LiHe⁴⁺ at a bond length of 0.8: a lower bound from the local energy, built term by term

An electron moves around two fixed nuclei on the z axis: A, of charge 3, at z = −0.4, and B, of charge 2, at z = 0.4. Its distances are a from A and b from B. E is the ground-state energy. In atomic units, without the constant Coulomb energy between A and B,
  H = −∇²/2 + V, with V = −3/a − 2/b.
A large variational calculation gives E ≈ −7.21842 (computed), and the continuum starts at 0. The task is to prove a lower bound without a basis set.

The configurations are |a − b| ≤ 0.8 ≤ a + b. Let c = (a² + b² − 0.64)/(2ab), the cosine of the angle between the directions to A and B. The lowest state is unique and has no nodes, so it is a function of a and b. With Δ = ∇²,
  |∇a|² = 1, |∇b|² = 1, ∇a·∇b = c, Δa = 2/a, Δb = 2/b.

The local energy of φ = exp(−S) is
  W = Hφ/φ = V + ΔS/2 − |∇S|²/2.
For any state ψ of this form, integration by parts gives ⟨ψ|H − W|ψ⟩ = ∫|∇ψ − ψ∇φ/φ|²/2 ≥ 0, so E ≥ inf W (Barta's inequality). Here S must be finite inside the region. It may have cusps, but no kink across a surface, which would add a delta function to W. W is concave in the coefficients of S, so optimizing them is a convex problem with one constraint for each configuration, and only a few constraints are active. Adding a multiple of f to S changes W at the rate Δf/2 − ∇S·∇f. It can raise the best bound by at most its coefficient times the sum of these rates, weighted by the active constraints' Lagrange multipliers. Limits are for ε → 0⁺. Where W diverges, the constraint is that its leading coefficient is not negative, and the rates are those of that coefficient. The rates use the printed coefficients. Multipliers and optimized values are only computed. The multipliers add up to 1, apart from those where W diverges, and negligible ones are left out. “Proved” means that W ≥ the bound, with its denominators cleared, was verified rigorously for all configurations by Bernstein subdivision. Proved bounds are rounded down, and the gaps and their percentages come from the bounds and E as printed.

Start with S = αa + βb, for which
  W = (α − 3)/a + (β − 2)/b − α²/2 − β²/2 − αβc.
With β = 2 and α = 3, E ≥ −12.5 is proved, which leaves a gap of 5.3 to the computed E.
At the optimum, the active constraints are:
  (1) a = 0.5, b = 1.3 (on the axis, on the side of A): W = −α²/2 − αβ − β²/2 + 2α + 10β/13 − 98/13, multiplier 1
  (2) a = 0.8 + ε, b = ε (at B): εW → β − 2, multiplier 4.2
  (3) a = ε, b = 0.8 + ε (at A): εW → α − 3, multiplier 3
Constraint (1) lies on a = b − 0.8, where
  W = (β − 2)/b − (α + β)²/2 + 5(α − 3)/(5b − 4).

Each new term comes from a scan of simple ones, with constants sized from the variational wave function. Every candidate in turn is added, with all the coefficients roughly optimized, and one is picked by how much of the gap it closes, with a penalty for a long Δf. The other candidates shown are sampled afterwards, favouring those that gain, but leaving out any that beat it or nearly tie. Pairs of the candidates shown are tried too, though some may be skipped. A pair is kept only if it looks clearly better than those tried that include the term picked and have no tiny coefficient. The search also tries dropping a term that it added earlier, or changing any constant in it. These tries are reported only when they are adopted.

Round 1. About 55 candidates are tried for a term γf, including these:
  f = ln(5 + a + b), Δf = 2/(a(5 + a + b)) + 2/(b(5 + a + b)) − 2(1 + c)/(5 + a + b)².
  f = ab/(1 + a + b), Δf = 2a/(b(1 + a + b)) + 2b/(a(1 + a + b)) + 2c/(1 + a + b) − 2a(2 + c)/(1 + a + b)² − 2b(2 + c)/(1 + a + b)² + 4ab(1 + c)/(1 + a + b)³.
  f = a/(1 + b), Δf = 2/(a(1 + b)) − 2a/(b(1 + b)²) − 2c/(1 + b)² + 2a/(1 + b)³.
  f = (a − b)², Δf = 12 − 4a/b − 4b/a − 4c.
  f = ln(1 + (a − b)²), Δf = 4(a − b)/(a(1 + (a − b)²)) − 4(a − b)/(b(1 + (a − b)²)) + 4(1 − c)/(1 + (a − b)²) + 8(a − b)²(c − 1)/(1 + (a − b)²)².
  f = ln(3.8 − a + b), Δf = −2/(a(3.8 − a + b)) + 2/(b(3.8 − a + b)) + 2(c − 1)/(3.8 − a + b)².
  f = a²/(0.5 + a), Δf = 6/(0.5 + a) − 6a/(0.5 + a)² + 2a²/(0.5 + a)³.
With all the coefficients optimized again:
  f | rates at (1), (2), (3) | weighted sum | best γ | bound
  ln(5 + a + b) | −1.1, 0.17, 0.17 | 0.12 | no gain (meaning under about 1% of what is left to gain)
  ab/(1 + a + b) | −1.5, 0.44, 0.44 | 1.7 | 3.7 | −8.1
  a/(1 + b) | −1.1, −0.8, 0.56 | −2.8 | −2.5 | −10.0
  (a − b)² | −2.0, −1.6, −1.6 | −14 | −0.52 | −7.6
  ln(1 + (a − b)²) | −1.2, −0.98, −0.98 | −8.3 | −0.77 | −7.7
  ln(3.8 − a + b) | −0.27, 0.33, −0.22 | 0.46 | 15 | −7.4
  a²/(0.5 + a) | −2, 0, 0 | −2 | no gain
Keep ln(3.8 − a + b), so that S = αa + βb + γ ln(3.8 − a + b).
With γ = 14.7, β = −2.8 and α = 6.3, E ≥ −7.46 is proved, which leaves a gap of 0.24.
At the optimum, the active constraints are:
  (1) a = 0.298, b = 0.838 (on the side of A): multiplier 0.85
  (2) a = 0.895, b = 0.241 (on the side of B): multiplier 0.15

Round 2. About 50 candidates are tried for a term δf, including these:
  f = (a − b)²/(1 + (a − b)²), Δf = 2(16 − 123a² + 246ab − 123b² + 25a⁴ − 100a³b + 150a²b² − 100ab³ + 25b⁴)/(25ab(1 + a² − 2ab + b²)³).
  f = ln(3 + a² + b²), Δf = 4(241 + 25a² + 25b²)/(25(3 + a² + b²)²).
  f = ln(0.2 + b²), Δf = 6/(0.2 + b²) − 4b²/(0.2 + b²)².
  f = ln(0.3 + a² + b²), Δf = 8(77 + 50a² + 50b²)/(3 + 10a² + 10b²)².
  f = (a − b)⁵, Δf = 10(a − b)⁴/a − 10(a − b)⁴/b + 40(1 − c)(a − b)³.
With all the coefficients optimized again:
  f | rates at (1), (2) | weighted sum | best δ | bound
  (a − b)²/(1 + (a − b)²) | −0.27, −2.0 | −0.53 | −0.15 | −7.387
  ln(3 + a² + b²) | 0.32, −0.12 | 0.25 | 0.47 | −7.335
  ln(0.2 + b²) | −1.1, 4.8 | −0.22 | −0.18 | −7.430
  ln(0.3 + a² + b²) | −0.027, −1.5 | −0.25 | −0.16 | −7.422
  (a − b)⁵ | −2.0, 0.090 | −1.7 | −0.036 | −7.403
Keep ln(3 + a² + b²), so that S = αa + βb + γ ln(3.8 − a + b) + δ ln(3 + a² + b²).
With δ = 0.47, γ = 16.5, β = −3.427 and α = 6.64, E ≥ −7.342 is proved, which leaves a gap of 0.12.
At the optimum, the active constraints are:
  (1) a = 0.58, b = 1.07 (on the side of A): multiplier 0.51
  (2) a = 0.206, b = 0.767 (on the side of A): multiplier 0.41
  (3) a = 0.75, b = 0.13 (on the side of B): multiplier 0.08

Round 3. About 50 candidates are tried for a term ηf, including these:
  f = (a − b)⁴, Δf = 8(a − b)³/a − 8(a − b)³/b + 24(1 − c)(a − b)².
  f = (a − b)³, Δf = −6a²/b + 30a + 6b²/a − 30b − 12ac + 12bc.
  f = ln(1 + a + b), Δf = 2/(a(1 + a + b)) + 2/(b(1 + a + b)) − 2(1 + c)/(1 + a + b)².
  f = 1/(a² + b²), Δf = −12/(a² + b²)² + 8a²/(a² + b²)³ + 8b²/(a² + b²)³ + 16abc/(a² + b²)³.
With all the coefficients optimized again:
  f | rates at (1), (2), (3) | weighted sum | best η | bound
  (a − b)⁴ | 0.90, 3.1, 0.17 | 1.7 | 0.039 | −7.278
  (a − b)³ | −0.91, −2.4, −2.2 | −1.6 | −0.050 | −7.287
  ln(1 + a + b) | −1.49, 1.17, 3.34 | −0.013 | −0.24 | −7.333
  1/(a² + b²) | 4.5, −0.37, −1.3 | 2.0 | 0.0055 | −7.326
Keep (a − b)⁴, so that S = αa + βb + γ ln(3.8 − a + b) + δ ln(3 + a² + b²) + η(a − b)⁴.
With η = 0.04, δ = 0.47, γ = 17.4, β = −3.678 and α = 6.865, E ≥ −7.28 is proved, which leaves a gap of 0.062.
At the optimum, the active constraints are:
  (1) a = 0.59, b = 0.94 (on the side of A): multiplier 0.564
  (2) a = 0.299, b = 0.745 (on the side of A): multiplier 0.38
  (3) a = 0.75, b = 0.11 (on the side of B): multiplier 0.05
  (4) a = 0.01, b = 0.81 (on the axis, on the side of A): multiplier 0.006

Round 4. About 50 candidates are tried for a term ζf, including these:
  f = ln(1 + a + b).
  f = (a − b)³.
  f = ln(0.1 + (a − b)²), Δf = 4(a − b)/(a(0.1 + (a − b)²)) − 4(a − b)/(b(0.1 + (a − b)²)) + 4(1 − c)/(0.1 + (a − b)²) + 8(a − b)²(c − 1)/(0.1 + (a − b)²)².
  f = ln(1.1 − a + b), Δf = −2/(a(1.1 − a + b)) + 2/(b(1.1 − a + b)) + 2(c − 1)/(1.1 − a + b)².
  f = ln(a + b), Δf = 2/(a(a + b)) + 2/(b(a + b)) − 2(1 + c)/(a + b)².
With all the coefficients optimized again:
  f | rates at (1), (2), (3), (4) | weighted sum | best ζ | bound
  ln(1 + a + b) | −1.29, 0.343, 4.32, 51.3 | −0.073 | −0.33 | −7.268
  (a − b)³ | −1.1, −2.8, −3.8, 190 | −0.73 | −0.023 | −7.271
  ln(0.1 + (a − b)²) | 0.62, −1.7, −22, −210 | −2.7 | −0.0036 | −7.269
  ln(1.1 − a + b) | 0.0076, −0.30, 9.6, −52 | 0.058 | no gain
  ln(a + b) | −2.39, 0.219, 8.91, 112 | −0.15 | −0.025 | −7.277
Keep ln(1 + a + b), so that S = αa + βb + γ ln(3.8 − a + b) + δ ln(3 + a² + b²) + η(a − b)⁴ + ζ ln(1 + a + b).
With ζ = −0.3, η = 0.044, δ = 0.12, γ = 15.9, β = −3.028 and α = 6.715, E ≥ −7.27 is proved, which leaves a gap of 0.052.

In all, S = 6.715a − 3.028b + 15.9 ln(3.8 − a + b) + 0.12 ln(3 + a² + b²) + 0.044(a − b)⁴ − 0.3 ln(1 + a + b)
gives E ≥ −7.27. The gap is 0.98% of the first one, and 0.71% of the binding energy. Optimized, all the terms give −7.268, and leaving out one that was added earlier would give:
  without ln(3.8 − a + b): −8.46
  without ln(3 + a² + b²): −7.279
  without (a − b)⁴: −7.333